Partition function of an Ising antiferromagnet on a bipyramid over a 7-gon

Spins σ = ±1 on sites a to i have H = −ΣJσσ′ over 21 bonds.
J = −1: ab, ac, ad, ae, af, ag, ah, bc, bh, bi, cd, ci, de, di, ef, ei, fg, fi, gh, gi, hi
Bound ln Z at kT = 2.

Bounds are rounded outwards (lower ones down, upper ones up), and the gaps between them come from the printed numbers.

As a trial state, keep only the tree ac, af, ah, bi, ci, de, ei, gi. Correlations multiply along it, with t = tanh(1/2) = 0.4621, so the other bonds' J⟨σσ⟩ are: ab via ci, t³; ad via cie, −t⁴; ae via ci, t³; ag via ci, t³; bc via i, −t²; bh via ica, −t⁴; cd via ie, t³; di via e, −t²; ef via ica, −t⁴; fg via aci, −t⁴; fi via ac, t³; gh via ica, −t⁴; hi via ac, t³. Gibbs–Bogoliubov adds (−2t² + 6t³ − 5t⁴)/T to 9 ln 2 + 8 ln cosh(1/2), so ln Z ≥ 7.167. Retuning the tree's correlations gives 7.265, with ac moving most, to −0.73.

If a random tree contains each bond with probability ρ, then H is the mean of tree models with couplings J/ρ, and convexity bounds ln Z from above. With the three trees
af, ah, bi, ci, de, ef, gh, hi
ab, ae, bc, cd, di, fg, fi, hi
ac, ad, ag, bc, bh, ei, fi, gi
equally likely, ln Z ≤ 9 ln 2 + 6 ln cosh(3/2) + 2 ln cosh(3/4) ≤ 11.888. Over all 35,287 spanning trees, ρ is the effective resistance: 179/497 on ab, ac, ad, ae, af, ag, ah, bi, ci, di, ei, fi, gi, hi; 30/71 on bc, bh, cd, de, ef, fg, gh. That gives 11.763.

Any n sites can hold Σρ ≤ n − 1, and within that limit the best ρ evens out |J|/ρ. The densest part is the whole graph, with Σ|J| = 21 for eight tree bonds. So ln Z ≤ 9 ln 2 + 8 ln cosh(21/16) ≤ 11.753, whatever the signs.

Splitting Z by the relative signs of some spins merges them into one, which feels the sum of their fields. Each line bounds one branch's ln Z with its own best ρ, after any constant ΣJσσ′/T among the merged spins.
b = c: field −2a − d − h − 2i; −1/2 + 8 ln 2 + 7 ln cosh(10/7) ≤ 10.5841
b = −c: field d − h; 1/2 + 8 ln 2 + 6 ln cosh(7/6) + ln cosh(1) ≤ 9.8754
b = c = a: field −2d − e − f − g − 2h − 2i; −3/2 + 7 ln 2 + 6 ln cosh(3/2) ≤ 8.4847
b = c = −a: field e + f + g − 2i; 1/2 + 7 ln 2 + 4 ln cosh(5/4) + 2 ln cosh(1) ≤ 8.7626
b = −c = a: field −e − f − g − 2h; 1/2 + 7 ln 2 + 5 ln cosh(6/5) + ln cosh(1) ≤ 8.7543
b = −c = −a: field 2d + e + f + g; 1/2 + 7 ln 2 + 5 ln cosh(6/5) + ln cosh(1) ≤ 8.7543
b = c = a = f: field −2d − 2e − 2g − 2h − 3i; −2 + 6 ln 2 + 5 ln cosh(17/10) ≤ 7.358
b = c = a = −f: field −2d − 2h − i; −1 + 6 ln 2 + 3 ln cosh(7/6) + 2 ln cosh(1) ≤ 5.725
b = c = −a = f: field −3i; 1 + 6 ln 2 + ln cosh(3/2) + 4 ln cosh(3/4) ≤ 7.048
b = c = −a = −f: field 2e + 2g − i; 6 ln 2 + 3 ln cosh(7/6) + 2 ln cosh(1) ≤ 6.725
b = −c = a = f: field −2e − 2g − 2h − i; 6 ln 2 + 4 ln cosh(11/8) + ln cosh(1) ≤ 7.568
b = −c = a = −f: field −2h + i; 1 + 6 ln 2 + 3 ln cosh(1) + 2 ln cosh(3/4) ≤ 6.977
b = −c = −a = f: field 2d − i; 1 + 6 ln 2 + 3 ln cosh(1) + 2 ln cosh(3/4) ≤ 6.977
b = −c = −a = −f: field 2d + 2e + 2g + i; 6 ln 2 + 4 ln cosh(11/8) + ln cosh(1) ≤ 7.568
The table sums Z over these branches and those of further splits, giving each its own retuned tree for the lower bound. The spins are picked greedily for the upper bound, in an untimed search. Gaps are relative to ln Z − 9 ln 2, which by enumeration is 1.722.
spins merged | ln Z ≥ | ln Z ≤ | gap | time
bc | 7.461 | 10.985 | 205% | 0.1 s
bca | 7.640 | 10.082 | 142% | 0.2 s
bcaf | 7.785 | 9.198 | 82% | 0.2 s
bcafi | 7.843 | 8.658 | 47% | 0.3 s
bcafid | 7.901 | 8.303 | 23% | 0.5 s

Of 14 rings of 3 bonds, all are frustrated; of 35 rings of 4 bonds, none is frustrated. Enumeration gives the levels −7 (×58), −5 (×28), −3 (×70), −1 (×140), … and ln Z = 7.960. Bethe's choice ρ = 1 gives 8.761, which the bounds already show to be too high. At other temperatures, without branching, ln Z is bounded as follows.
T | tree ≥ | exact | reweighted ≤
8 | 6.29 | 6.38 | 6.67
4 | 6.47 | 6.75 | 7.85
1 | 10.07 | 11.15 | 21.74
1/2 | 16.81 | 18.07 | 42.70